Necessary and sufficient conditions for the well e^(−r) (1 − e^(−r))² to bind

In the continuum in three dimensions, H = −∇² − g v(r) (ħ = 1, mass ½), with v(r) = e^(−r) (1 − e^(−r))². For angular momenta ℓ = 0, 1, 3, 4, 6, 7 and 15, bound the coupling at which the first bound state appears.

Bounds and their coefficients are rounded outwards (lower bounds down, sufficient couplings up). The table of lower bounds and the errors come from the printed numbers.

With t = ln r and λ = ℓ + ½, a sector binds exactly when some w(t), which stands for √r times the radial function, has ∫(w′² + λ²w²) dt < g∫q w² dt, where q = r²v. Hölder's inequality and the sharp Sobolev inequality on the line then require g^p I(p) ≥ C(2λ)^(2p−1), with I(p) = ∫q^p dt and C = p^p Γ(p)²/((p − 1)^(p−1) Γ(2p)) (Glaser–Martin–Grosse–Thirring). p = 1 is Bargmann's condition.

I(1) = ∫ [r e^(−r) − 2r e^(−2r) + r e^(−3r)] dr = 1 − 1/2 + 1/9 = 11/18 ≈ 0.611111, so g ≥ 36λ/11
I(5/4) = ∫ r^(3/2) (1 − e^(−r))^(5/2) e^(−5r/4) dr ≈ 0.441998, so g ≥ 4.9548λ^(6/5)
I(3/2) = ∫ r²(1 − e^(−r))³e^(−3r/2) dr = 10207744/31255875 ≈ 0.326586, so g ≥ 5.3849λ^(4/3)
I(2) = ∫ [r³e^(−2r) − 4r³e^(−3r) + 6r³e^(−4r) − 4r³e^(−5r) + r³e^(−6r)] dr = 3/8 − 8/27 + 9/64 − 24/625 + 1/216 = 22267/120000 ≈ 0.185558, so g ≥ 5.3611λ^(3/2)
I(3) = ∫ [r⁵e^(−3r) − 6r⁵e^(−4r) + 15r⁵e^(−5r) − 20r⁵e^(−6r) + 15r⁵e^(−7r) − 6r⁵e^(−8r) + r⁵e^(−9r)] dr = 40/243 − 45/256 + 72/625 − 25/486 + 1800/117649 − 45/16384 + 40/177147 ≈ 0.0653664, so g ≥ 4.7935λ^(5/3)
I(4) = ∫ [r⁷e^(−4r) − 8r⁷e^(−5r) + 28r⁷e^(−6r) − 56r⁷e^(−7r) + 70r⁷e^(−8r) − 56r⁷e^(−9r) + 28r⁷e^(−10r) − 8r⁷e^(−11r) + r⁷e^(−12r)] dr ≈ 0.0244519, so g ≥ 4.3392λ^(7/4)
I(6) ≈ 0.00372929, so g ≥ 3.7887λ^(11/6)
p → ∞ is Hardy's bound. q peaks at r ≈ 2.46, where dq/dr = −r(r − 2)e^(−r) + 4r(r − 1)e^(−2r) − r(3r − 2)e^(−3r) vanishes, and q ≤ 701/1621 gives g ≥ 2.3124λ².

The resulting lower bounds on g are:
ℓ | p = 1 | 5/4 | 3/2 | 2 | 3 | 4 | 6 | ∞
0 | 1.63 | 2.156 | 2.136 | 1.89 | 1.50 | 1.29 | 1.06 | 0.578
1 | 4.90 | 8.06 | 9.24 | 9.848 | 9.42 | 8.82 | 7.96 | 5.20
3 | 11.4 | 22.2 | 28.6 | 35.1 | 38.67 | 38.86 | 37.6 | 28.3
4 | 14.7 | 30.1 | 40.0 | 51.1 | 58.7 | 60.329 | 59.70 | 46.8
6 | 21.2 | 46.8 | 65.3 | 88.8 | 108.5 | 114.8 | 117.17 | 97.6
7 | 24.5 | 55.6 | 79.0 | 110 | 137 | 147.4 | 152.32 | 130
15 | 50.7 | 132 | 208 | 327 | 461 | 525 | 576 | 555

Martin's s-wave condition is g² ∫v dr ∫r²v dr ≥ 1. Here ∫v dr = 1 − 1 + 1/3 = 1/3 ≈ 0.333333 and ∫r²v dr = 2 − 1/2 + 2/27 = 85/54 ≈ 1.57407, so g ≥ 1.38.

Any trial w gives a sufficient coupling, the left side's integral over the right's. Calogero's has a kink at r = R, and the Sobolev optimizers are smooth.
ℓ = 0: √min(r/R, R/r) with R = 2.3 gives 1/0.40866, or 2.45. √sech(ln(r/2.3)) gives (3π/8)/0.536690, or 2.196.
ℓ = 1: min(r/R, R/r)^(3/2) with R = 2.4 gives 3/0.23103, or 12.99. sech(3 ln(r/2.3)/2) gives 4/0.404750, or 9.883.
ℓ = 3: min(r/R, R/r)^(7/2) with R = 2.4 gives 7/0.11660, or 60.1. sech³(7 ln(r/2.4)/6) gives (64/5)/0.327795, or 39.049.
ℓ = 4: min(r/R, R/r)^(9/2) with R = 2.4 gives 9/0.092601, or 97.2. sech³(3 ln(r/2.4)/2) gives (576/35)/0.272036, or 60.497.
ℓ = 6: min(r/R, R/r)^(13/2) with R = 2.5 gives 13/0.065284, or 200. sech⁵(13 ln(r/2.4)/10) gives (6656/231)/0.245790, or 117.230.
ℓ = 7: min(r/R, R/r)^(15/2) with R = 2.5 gives 15/0.056832, or 264. sech⁵(3 ln(r/2.4)/2) gives (2560/77)/0.217709, or 152.72.
ℓ = 15: min(r/R, R/r)^(31/2) with R = 2.5 gives 31/0.027794, or 1116. sech⁸(31 ln(r/2.4)/16) gives (1015808/12155)/0.138092, or 605.2.

A validated node count gives the true thresholds, and relative errors are measured from the middle of its interval. The table has them for the better upper bound and for the best finite p above. Its last columns share out the latter's loss, unless that is negligible, between the two inequalities, in the true state (uncertified).
ℓ | between | upper bound's error | p | its error | Hölder's share | Sobolev's
0 | 2.1768 and 2.1769 | 0.88% | 5/4 | 0.96% | 65% | 35%
1 | 9.8713 and 9.8714 | 0.12% | 2 | 0.24% | 76% | 24%
3 | 38.9689 and 38.9690 | 0.21% | 4 | 0.28% | 61% | 39%
4 | 60.4291 and 60.4292 | 0.11% | 4 | 0.17% | 60% | 40%
6 | 117.2074 and 117.2075 | 0.019% | 6 | 0.032% | 71% | 29%
7 | 152.529 and 152.530 | 0.12% | 6 | 0.14% | 56% | 44%
15 | 601.56 and 601.57 | 0.60% | 6 | 4.2% | 52% | 48%